Bounding an observable with 2-RDM conditions: 6 electrons in 6 orbitals of [H₂B···H···CH₃]⁻ with H1 1.86 Å from B and 1.12 Å from C

The reacting complex [H₂B···H···CH₃]⁻, with H1 1.86 Å from B and 1.12 Å from C, in a straight line. Bond lengths in Å: B–H4 1.16. We keep 6 electrons in 6 localized RHF/6-31G orbitals, and freeze the other 12. Filled in the mean field: 1 = σ(B–H4), 2 = σ(H1–C), 3 = sp(B). Empty: 4 = p(B), 5 = σ*(B–H4), 6 = σ*(H1–C).

H = Σ h_pq E_pq + ½ Σ (pq|rs)(E_pq E_rs − δ_qr E_ps), where E_pq = a_p†a_q + b_p†b_q, and a and b annihilate up and down electrons. Our bounds are for this finite model, defined by these rounded integrals, with h_pq = h_qp, (pq|rs) = (qp|rs) = (rs|pq) and all others zero. Repulsion integrals under 4 were replaced by their mean field. All energies are in millihartree.
h11 = −1950, h22 = −1972, h33 = −1749, h44 = −1557, h55 = −1180, h66 = −1183, h12 = 1, h13 = −108, h15 = −84, h16 = 37, h23 = −129, h25 = 2, h26 = −184, h35 = −52, h36 = −3, h56 = 31
(11|11) = 620, (11|22) = 179, (11|33) = 339, (11|44) = 397, (11|55) = 575, (11|66) = 221, (22|22) = 674, (22|33) = 297, (22|44) = 213, (22|55) = 194, (22|66) = 609, (33|33) = 490, (33|44) = 413, (33|55) = 375, (33|66) = 361, (44|44) = 481, (44|55) = 421, (44|66) = 266, (55|55) = 578, (55|66) = 242, (66|66) = 637
(13|13) = 16, (14|14) = 32, (15|15) = 135, (16|16) = 4, (23|23) = 11, (26|26) = 143, (34|34) = 50, (35|35) = 29, (36|36) = 47, (45|45) = 29, (46|46) = 7, (56|56) = 5
(11|12) = 4, (11|15) = −65, (11|25) = −4, (11|26) = 30, (11|35) = 38, (11|36) = −53, (22|12) = −7, (22|13) = 9, (22|15) = 20, (22|16) = −9, (22|25) = 6, (22|35) = −5, (22|36) = 90, (22|56) = −7, (33|13) = 22, (33|15) = 62, (33|16) = −10, (33|23) = 19, (33|26) = 65, (33|36) = −42, (44|13) = 15, (44|15) = 70, (44|16) = −4, (44|23) = 5, (44|26) = 40, (44|35) = 6, (44|36) = −62, (55|15) = −47, (55|25) = −4, (55|26) = 35, (55|35) = 26, (55|36) = −60, (66|12) = −7, (66|13) = 12, (66|15) = 32, (66|16) = −11, (66|23) = 21, (66|25) = 4, (66|26) = 70, (66|35) = −5, (66|36) = 79, (66|56) = −6
(13|15) = 14, (13|16) = −7, (13|35) = 15, (13|56) = −6, (14|34) = 21, (14|45) = 27, (14|46) = −7, (15|26) = 7, (15|35) = −12, (15|36) = −15, (16|35) = −6, (23|26) = 35, (23|36) = 6, (26|36) = 7, (34|45) = 18, (34|46) = −16, (35|56) = −10, (45|46) = −6

We want two-sided bounds on A = E62, the one-electron density matrix element between σ(H1–C) and σ*(H1–C), in the lowest singlet. Which conditions matter for it? The variational 2-RDM (two-electron reduced density matrix) lower bound, or bootstrap, is a semidefinite program. Its unknowns are the one- and two-body moments (expectation values), and it minimizes ⟨H⟩ under conditions that the true state meets. The moments that it finds, the minimizer, need not be those of any state. They can be taken real, and averaged over spin rotations and the changes of orbitals' signs that leave H unchanged. We start with the sum rules ⟨N⟩ = 6, ⟨E_pq N⟩ = 6⟨E_pq⟩ and ⟨S²⟩ = 0, and with ⟨O†O⟩ ≥ 0 for every O that removes two electrons (the P condition), adds two (Q) or moves one (G). To bound A, we minimize ⟨A⟩ or ⟨−A⟩ instead, with the ceiling ⟨H⟩ ≤ −6386.76, which is just above the energy of CI in the configurations 222000, 220200, 022020, 202002, 211200, 022200, 220002, 121020, 020220, 200202, 220020 and 121011. We build several such CI states with the help of the exact eigenvector, and pick one with a small error. At each step we try further conditions, going on to larger ones, up to a limit, if none gains much. We shortlist them by their results, and from that list keep the cheapest that narrows the range at least three quarters as much as the best. Tables also give the gain in the energy bound.

For orbital 1, say, α1 = a1†a1, β1 = b1†b1, α1′ = 1 − α1, n1 = E11, m1 = 2 − n1, and z1 projects on zero occupation. A configuration lists the number of electrons in each orbital. We compare with a trial state, here the lowest singlet eigenvector, at −6387.680. Its main configurations, with their weights rounded down, are 222000 94.1%, 220200 4.1%, 022020 0.60%, 202002 0.54%, 211200 0.20%, 022200 0.06%. Numbers are computed in floating point unless they are called proved. Proved bounds are rounded outwards. Unproved energies and gains can be off by 1 in their last digit, as we round them so that they add up. Working uses the printed numbers, an expectation value given without working uses the unrounded moments, and a 0 may be a small number rounded.

The trial state has ⟨A⟩ = 0.0142. Adding λA to H, made Hermitian, would change its energy by λ⟨A⟩ − ½χλ² to second order, with χ = 0.824 per hartree. So actual states with a small extra energy g can shift ⟨A⟩ by about √(2χg). P, Q and G bound the energy by −6392.665, which is g = 5.905 below the ceiling, and that suggests a range of ±0.0986. Diagonalizing H + λA for all λ shows that actual singlet states within that g shift it by −0.0992 and +0.0979 at most.

Step 1. The range is −0.0850 to 0.1113, a width of 0.1963. We always look at the end that is further from the trial state's value. Here that is the lower end, the minimizer of ⟨A⟩. We show a few of the moments, rounded, in units of 10⁻⁴. We mostly pick ones that differ a lot from the trial state's, or that A or a test below depends on.
moment | meaning | trial state | minimizer
m1m3 | holes in σ(B–H4) times holes in sp(B) | 20 | 226
m1n4 | holes in σ(B–H4) times electrons in p(B) | 40 | 222
m1n5 | holes in σ(B–H4) times electrons in σ*(B–H4) | 265 | 356
n4n6 | electrons in p(B) times electrons in σ*(H1–C) | 16 | 230
E62 | an electron from σ(H1–C) to σ*(H1–C) | 142 | −850
E51² | a pair from σ(B–H4) to σ*(B–H4) | −1591 | −1776
E62n6 | an electron from σ(H1–C) to σ*(H1–C), times electrons in σ*(H1–C) | −12 | 68
Against the trial state, the minimizer changes the terms of H that move no electrons by +8.72. Among the others, it saves most on moving a pair from σ(B–H4) to σ*(B–H4) (−2.50), then a pair from sp(B) to σ*(H1–C) (−1.37), then an electron from sp(B) to σ*(H1–C) (−1.13).
With K = n4 + n5 + n6 electrons excited, ⟨K(K − 1)⟩/⟨K⟩ would be 1 for double excitations alone. It is 1.05 in the trial state and 1.42 in the minimizer, whose excitations come in larger bunches.

In the first two steps we search separately for broken equations ⟨[H, E_pq]⟩ = 0, and may reserve a numbered test for one of them, even if other kinds of test promise more. To find the other numbered tests, we scan thousands of simple inequalities at the minimizer, and pick a few that it breaks, favouring short ones with a large estimated gain.

(1) An eigenstate's energy doesn't change to first order when σ(H1–C) is rotated into σ*(H1–C), so ⟨[H, E62]⟩ = 0. We write out the commutator's largest terms, with the moments as plain numbers, and add the others last.
⟨[H, E62]⟩ = ⟨1182 E62 − 124 m3 + 70 E62² + 80 n4 − 62 E32n4 − 258 E62n6 + 62 m3n6 + …⟩ = 1182(−0.085) − 124(0.1003) + 70(−0.1467) + 80(0.1037) − 62(0.0282) − 258(0.0068) + 62(0.0245) + 0.06 ≈ −116.8, which is impossible.

(2) X = α4 + α5 − α1′ takes integer values, so X(X − 1) ≥ 0.
⟨½X(X − 1)⟩ = ⟨α1′ − α1′α4 − α1′α5 + α4α5⟩ = 97 − 55 − 89 + 13 = −34, which is impossible. The trial state gives 0.2.

Erdahl's T2 condition is ⟨O†O + OO†⟩ ≥ 0 for any sum O of products of a creator followed by two annihilators. The three-body terms cancel.
(3) This tests the amplitude for moving a pair from σ(B–H4) to sp(B) with the T2 operators u = b3†a1a5, v = b1†a3a5 and w = b3†a3a5, writing (u,v) for ⟨u†v + vu†⟩.
(u,u) = ⟨α1β3′α5 + α1′β3α5′⟩ = ⟨α1′ − α1′β3′ − α1′α5 + β3′α5⟩ = 97 − 59 − 89 + 19 = −32, which is already impossible
(v,v) = ⟨β1′α3α5 + β1α3′α5′⟩ = ⟨α3′ − β1′α3′ + β1′α5 − α3′α5⟩ = 501 − 59 + 89 − 20 = 511
(w,w) = ⟨α3β3′α5 + α3′β3α5′⟩ = ⟨α3′ − α3′β3′ − α3′α5 + β3′α5⟩ = 501 − 456 − 20 + 19 = 44
(u,v) = ⟨−a3†b3†b1a1⟩ = −94
(u,w) = ⟨−a3†a1 + a3†a1β3′ + a3†a1α5⟩ = −0 + (−17) + 8 = −9
(v,w) = ⟨b3†b1α3′ − b3†b1α5⟩ = −17 − 8 = −25
For O = 5u + v + w, (O,O) = 25(−32) + 511 + 44 + 10(−94) + 10(−9) + 2(−25) = −1325, which is impossible. The trial state gives 85.

T1 is like T2, but for products of three annihilators. Braces limit O to some orbitals. Three sets in braces give the orbitals for each of O's three factors. We can ask that a few orbitals have a positive reduced density matrix, with only the electron numbers and spins that the other orbitals can complete. Its higher moments are new unknowns, shared with any other condition on those orbitals. The Brillouin conditions are ⟨[H, E_pq]⟩ = 0, which holds in any eigenstate.
A condition's cost is its number of Lagrange multipliers: one for an equation or inequality, and r(r + 1)/2 for each spin block with r rows, which makes 2034 for P, Q and G.
To search for good orbitals for a type of condition, we estimate the gains of many choices for the end that we look at, solve with up to three of the most promising, and list the best for that end. Other candidates may just take the orbitals of a numbered test. In all we solve with 15 conditions, and list 10.
condition | cost | energy gain | least ⟨A⟩ | greatest ⟨A⟩ | width
(1) alone | 1 | 0.000 | −0.0021 | 0.0294 | 0.0315
Brillouin conditions | 15 | 0.000 | 0.0037 | 0.0257 | 0.0220
(2) for every choice of orbitals | 20 | 0.716 | −0.0794 | 0.1046 | 0.1840
T2 on {1,3}†{5}{1,3} | 46 | 1.310 | −0.0736 | 0.0996 | 0.1732
density matrix of {2,3,6} | 105 | 2.268 | −0.0631 | 0.0913 | 0.1544
density matrix of {1,4,5} | 105 | 1.712 | −0.0701 | 0.0954 | 0.1655
density matrix of {1,3,5} | 105 | 2.063 | −0.0662 | 0.0923 | 0.1585
T2 on {1,3}†{1,5}{3,5} | 126 | 1.499 | −0.0718 | 0.0978 | 0.1696
T1 on {4,5}{1,3,5}{1,3,5} | 130 | 1.855 | −0.0687 | 0.0941 | 0.1628
T1 on {1,3,4,5} | 220 | 2.145 | −0.0657 | 0.0911 | 0.1568
The Brillouin conditions close 0% of the energy gap, but 89% of the range. We keep (1) alone.

Step 2. We look at the lower end, the minimizer of ⟨A⟩.
moment | meaning | trial state | minimizer
n4 | electrons in p(B) | 903 | 700
m1n4 | holes in σ(B–H4) times electrons in p(B) | 40 | 215
E62 | an electron from σ(H1–C) to σ*(H1–C) | 142 | −21
E63 | an electron from sp(B) to σ*(H1–C) | −101 | 892
E51² | a pair from σ(B–H4) to σ*(B–H4) | −1591 | −1759
⟨K(K − 1)⟩/⟨K⟩ is 1.52, against 1.05 in the trial state.

(4) An eigenstate's energy doesn't change to first order when σ*(H1–C) is rotated into sp(B), so ⟨[H, E36]⟩ = 0.
⟨[H, E36]⟩ = ⟨−799 E63 − 121 E63² + 108 n4 − 54 m3n4 + 16 E43² + 35 E62² − 41 m3 + …⟩ = −799(0.0892) − 121(−0.0833) + 108(0.07) − 54(0.1277) + 16(−0.3143) + 35(−0.1156) − 41(0.0727) + 4.03 ≈ −68.55, which is impossible.

(5) This tests the spins and occupations of σ(B–H4), p(B) and σ*(B–H4) with the T1 operators u = a1a4b5 and v = b1a4a5.
(u,u) = ⟨α1α4β5 + α1′α4′β5′⟩ = ⟨α1′ − α1′α4 − α1′β5 + α4β5⟩ = 97 − 53 − 88 + 20 = −24, which is already impossible
(v,v) = ⟨β1α4α5 + β1′α4′α5′⟩ = ⟨β1′ − β1′α4 − β1′α5 + α4α5⟩ = 97 − 55 − 88 + 23 = −23, which is already impossible
(u,v) = ⟨−a1†b5†b1a5⟩ = −2
For O = u + v, (O,O) = −24 + (−23) + 2(−2) = −51, which is impossible. The trial state gives 0.4.

Doublet or quartet limits O to that spin. A triangle inequality says that the probabilities of an occupation pattern on three spin orbitals and of its opposite have a nonnegative sum.
We solve with 17 conditions, and list 9.
condition | cost | energy gain | least ⟨A⟩ | greatest ⟨A⟩ | width
(4) alone | 1 | 0.000 | 0.0029 | 0.0261 | 0.0232
(5) with any coefficients | 3 | 0.696 | −0.0014 | 0.0281 | 0.0295
T1 on {1}{4}{5} | 4 | 0.743 | −0.0014 | 0.0280 | 0.0294
Brillouin conditions | 15 | 0.000 | 0.0037 | 0.0257 | 0.0220
quartet T2 on {1,3,5} | 45 | 1.540 | −0.0004 | 0.0271 | 0.0275
quartet T2 on {1,3}†{1,3,5,6}{2,3,5,6} | 210 | 1.635 | 0.0000 | 0.0269 | 0.0269
T2 on {1,3,5,6}†{5}{1,3,5} | 246 | 1.836 | 0.0000 | 0.0267 | 0.0267
T1 on {4,5}{1,3,6}{1,3,4,6} | 423 | 2.549 | 0.0009 | 0.0256 | 0.0247
all triangle inequalities | 440 | 0.752 | −0.0014 | 0.0280 | 0.0294
We keep (4) alone.

Step 3. We look at the upper end, the minimizer of ⟨−A⟩.
moment | meaning | trial state | minimizer
n4 | electrons in p(B) | 903 | 2348
m1m3 | holes in σ(B–H4) times holes in sp(B) | 20 | 276
m1n4 | holes in σ(B–H4) times electrons in p(B) | 40 | 281
E62 | an electron from σ(H1–C) to σ*(H1–C) | 142 | 261
E43² | a pair from sp(B) to p(B) | −4007 | −5947
⟨K(K − 1)⟩/⟨K⟩ is 1.33, against 1.05 in the trial state.

(6) This tests the amplitude for moving a pair from σ(B–H4) to sp(B) with the T2 operators u = b3†a1a5 and v = b1†a3a5.
(u,u) = ⟨α1β3′α5 + α1′β3α5′⟩ = ⟨α1′ − α1′β3′ − α1′α5 + β3′α5⟩ = 103 − 74 − 90 + 18 = −43, which is already impossible
(v,v) = ⟨β1′α3α5 + β1α3′α5′⟩ = ⟨α3′ − β1′α3′ + β1′α5 − α3′α5⟩ = 1127 − 74 + 89 − 20 = 1122
(u,v) = ⟨−a3†b3†b1a1⟩ = −126
For O = 9u + v, (O,O) = 81(−43) + 1122 + 18(−126) = −4629, which is impossible. The trial state gives 61.

(7) X = α4 + β5 − α1′ takes integer values, so X(X − 1) ≥ 0.
⟨½X(X − 1)⟩ = ⟨α1′ − α1′α4 − α1′β5 + α4β5⟩ = 103 − 70 − 89 + 11 = −45, which is impossible. The trial state gives 1.2.

T2′ extends T2 by letting each of its two squares add its own single annihilators, on any of the same orbitals, to O.
We solve with 15 conditions, and list 9.
condition | cost | energy gain | least ⟨A⟩ | greatest ⟨A⟩ | width
(7) alone | 1 | 0.537 | 0.0032 | 0.0253 | 0.0221
(6) alone | 1 | 0.639 | 0.0034 | 0.0252 | 0.0218
Brillouin conditions | 15 | 0.000 | 0.0037 | 0.0257 | 0.0220
(7) for every choice of orbitals | 60 | 0.692 | 0.0034 | 0.0251 | 0.0217
density matrix of {1,3,5} | 105 | 2.063 | 0.0044 | 0.0235 | 0.0191
(6) for every choice of orbitals | 120 | 0.732 | 0.0036 | 0.0252 | 0.0216
T1 on {4}{1,2,5}{1,3,6} | 189 | 1.650 | 0.0039 | 0.0235 | 0.0196
T2 on {1,3,5,6}†{5}{1,3,5,6} | 484 | 1.919 | 0.0044 | 0.0236 | 0.0192
T2′ on {1,3}†{1,5}{1,3,5,6} | 583 | 1.563 | 0.0041 | 0.0240 | 0.0199
The Brillouin conditions close 0% of the energy gap, and 5% of the range. We keep the density matrix of {1,3,5}.

Step 4. We look at the lower end, the minimizer of ⟨A⟩.
moment | meaning | trial state | minimizer
m3 | holes in sp(B) | 891 | 579
z3 | sp(B) empty | 430 | 268
n4n6 | electrons in p(B) times electrons in σ*(H1–C) | 16 | 135
E62 | an electron from σ(H1–C) to σ*(H1–C) | 142 | 44
E63² | a pair from sp(B) to σ*(H1–C) | −446 | −940
⟨K(K − 1)⟩/⟨K⟩ is 1.46, against 1.05 in the trial state.

(8) This tests the amplitude for moving a pair from p(B) to σ*(H1–C) with the T2 operators u = b4†a2a6 and v = b6†a2a4.
(u,u) = ⟨α2β4′α6 + α2′β4α6′⟩ = ⟨α6 + α2′β4 − α2′α6 − β4α6⟩ = 56 + 20 − 46 − 33 = −3, which is already impossible
(v,v) = ⟨α2α4β6′ + α2′α4′β6⟩ = ⟨α4 − α2′α4 + α2′β6 − α4β6⟩ = 302 − 41 + 45 − 33 = 273
(u,v) = ⟨−a6†b6†b4a4⟩ = −62
For O = 5u + v, (O,O) = 25(−3) + 273 + 10(−62) = −422, which is impossible. The trial state gives 450.

(9) This tests the amplitude for moving a pair from sp(B) to p(B) with the T1 operators u = a3b3a6, v = a2b2a6 and w = a4b4a6.
(u,u) = ⟨α3β3α6 + α3′β3′α6′⟩ = ⟨α6 + α3′β3′ − α3′α6 − β3′α6⟩ = 56 + 268 − 55 − 54 = 215
(v,v) = ⟨α2β2α6 + α2′β2′α6′⟩ = ⟨α6 + α2′β2′ − α2′α6 − β2′α6⟩ = 56 + 33 − 46 − 45 = −2, which is already impossible
(w,w) = ⟨α4β4α6 + α4′β4′α6′⟩ = ⟨1 − α4 − β4 − α6 + α4β4 + α4α6 + β4α6⟩ = 10000 − 302 − 302 − 56 + 261 + 34 + 33 = 9668
(u,v) = ⟨a3†b3†b2a2⟩ = 16
(u,w) = ⟨a4†b4†b3a3⟩ = −1501
(v,w) = ⟨a4†b4†b2a2⟩ = 85
For O = 6u − 5v + w, (O,O) = 36(215) + 25(−2) + 9668 − 60(16) + 12(−1501) − 10(85) = −2464, which is impossible. The trial state gives 1804.

We solve with 13 conditions, and list 9.
condition | cost | energy gain | least ⟨A⟩ | greatest ⟨A⟩ | width
(9) alone | 1 | 0.080 | 0.0050 | 0.0235 | 0.0185
(8) with any coefficients | 3 | 0.023 | 0.0046 | 0.0235 | 0.0189
Brillouin conditions | 15 | 0.012 | 0.0051 | 0.0230 | 0.0179
T1 on {6}{2,3,4}{2,3,4} | 51 | 0.973 | 0.0059 | 0.0226 | 0.0167
quartet T2 on {2,3,4,6} | 300 | 1.071 | 0.0059 | 0.0227 | 0.0168
T2 on {2,4,6} | 423 | 0.257 | 0.0049 | 0.0234 | 0.0185
all triangle inequalities | 440 | 0.319 | 0.0048 | 0.0229 | 0.0181
doublet T1 on {3,6}{1,2,5,6}{2,3,5,6} | 465 | 1.566 | 0.0066 | 0.0217 | 0.0151
density matrix of {2,3,5,6} | 860 | 2.219 | 0.0084 | 0.0210 | 0.0126
We keep the density matrix of {2,3,5,6}.

For comparison, we add whole conditions to P, Q and G in place of ours.
condition | cost | energy gap | width | width with the Brillouin conditions too
all of T1 | 2695 | 0.556 | 0.0986 | 0.0112
all of T2′ | 30201 | 0.021 | 0.0787 | 0.0089

For the conditions that we kept, the Lagrange multipliers write A and −A as constants plus terms with nonnegative expectation values (sum-of-squares certificates, too long to print). Rounding them and the trial state, checking in exact arithmetic and rounding the result outwards proves 0.0083 ≤ ⟨A⟩ ≤ 0.0210.